Anticommutation bounds for the Kitaev model in a field on a 9-site fragment of the triangular lattice

With Pauli matrices X, Y, Z on 9 sites, H is the sum of
XᵢXⱼ on i–j = 1–3, 2–4, 5–6, 7–8
2YᵢYⱼ on i–j = 2–3, 4–5, 7–9
ZᵢZⱼ on i–j = 1–2, 6–7, 8–9
−2Zᵢ on every site
Bound its lowest eigenvalue E₀.

Bounds, including those on the stars' eigenvalues, are rounded outwards (lower ones down, upper ones up). Percentages come from the printed bounds.

The 19 terms alone give E₀ ≥ −7×1 − 12×2 = −31. If strings P anticommute in pairs, (Σ cP)² = Σ c². Split H into such groups, and add up their minima:
  X₁X₃ − 2Z₁ ≥ −√5
  X₂X₄ + 2Y₂Y₃ − 2Z₂ ≥ −3
  X₅X₆ + 2Y₄Y₅ − 2Z₅ ≥ −3
  X₇X₈ + 2Y₇Y₉ − 2Z₇ ≥ −3
  the 8 terms left, one by one, ≥ −13
So E₀ ≥ −√5 − 3×3 − 3×1 − 5×2 ≥ −24.237.

Halving some terms between two groups does better:
  0.5X₁X₃ + Y₂Y₃ − 2Z₃ ≥ −√5.25
  0.5X₁X₃ − 2Z₁ ≥ −√4.25
  0.5X₂X₄ + Y₂Y₃ − 2Z₂ ≥ −√5.25
  0.5X₂X₄ + Y₄Y₅ − 2Z₄ ≥ −√5.25
  0.5X₅X₆ + Y₄Y₅ − 2Z₅ ≥ −√5.25
  0.5X₅X₆ − 2Z₆ ≥ −√4.25
  0.5X₇X₈ + Y₇Y₉ − 2Z₇ ≥ −√5.25
  0.5X₇X₈ − 2Z₈ ≥ −√4.25
  Y₇Y₉ − 2Z₉ ≥ −√5
  Z₁Z₂ ≥ −1
  Z₆Z₇ ≥ −1
  Z₈Z₉ ≥ −1
So E₀ ≥ −5×√5.25 − 3×√4.25 − √5 − 3×1 ≥ −22.878.

Or split H into stars, each with the field on a site and half of each of its bonds. Their lowest eigenvalues are at least −2.55 for {1,6,8}, −2.739 for {2,7}, −2.292 for {3,4,5} and −2.693 for {9}, so E₀ ≥ −22.697.

From above, take a stabilizer state with Z₁ = Z₂ = Z₃ = Z₄ = Z₅ = Z₆ = Z₈ = +1 and Y₇Y₉ = −1. Then Z₁Z₂ = Z₁·Z₂ = +1 (frustrated). The other 10 terms average 0, as each anticommutes with one of these (X₁X₃ with Z₁, X₂X₄ with Z₂, X₅X₆ with Z₅, X₇X₈ with Z₈, Y₂Y₃ with Z₂, Y₄Y₅ with Z₄, Z₆Z₇ with Y₇Y₉, Z₈Z₉ with Y₇Y₉, …). So E₀ ≤ −8×2 + 1 = −15.

Diagonalization certifies −17.46955 ≤ E₀ ≤ −17.46954. Relative to that upper bound, the groups are 31% off, the stars 30% and the stabilizer state 14%. A moment bound minimizes ⟨H⟩ requiring only ⟨O†O⟩ ≥ 0, for O in the span of 1 and:
  the 27 single Paulis (81 moments after symmetry): E₀ ≥ −18.615, 6.6% off
  the 19 terms, knowing only which anticommute (Lovász): E₀ ≥ −22.584, 29% off
  the terms, with their true products (154 moments): E₀ ≥ −17.513, 0.25% off
  + all strings on a site or bond (778 moments, 0.4 s): E₀ ≥ −17.46961, <0.001% off
  + products of touching terms (950 moments, 0.5 s): E₀ ≥ −17.46956, <0.001% off
  + products of any two terms (2852 moments, 8 s): E₀ ≥ −17.46955, <0.001% off

Uncertified means of each type of term:
term | Lovász | last relaxation | a ground state
XX | −0.199 | −0.276 | −0.276
YY | −0.372 | −0.534 | −0.534
ZZ | −0.927 | 0.696 | 0.696
Z | 0.932 | 0.847 | 0.847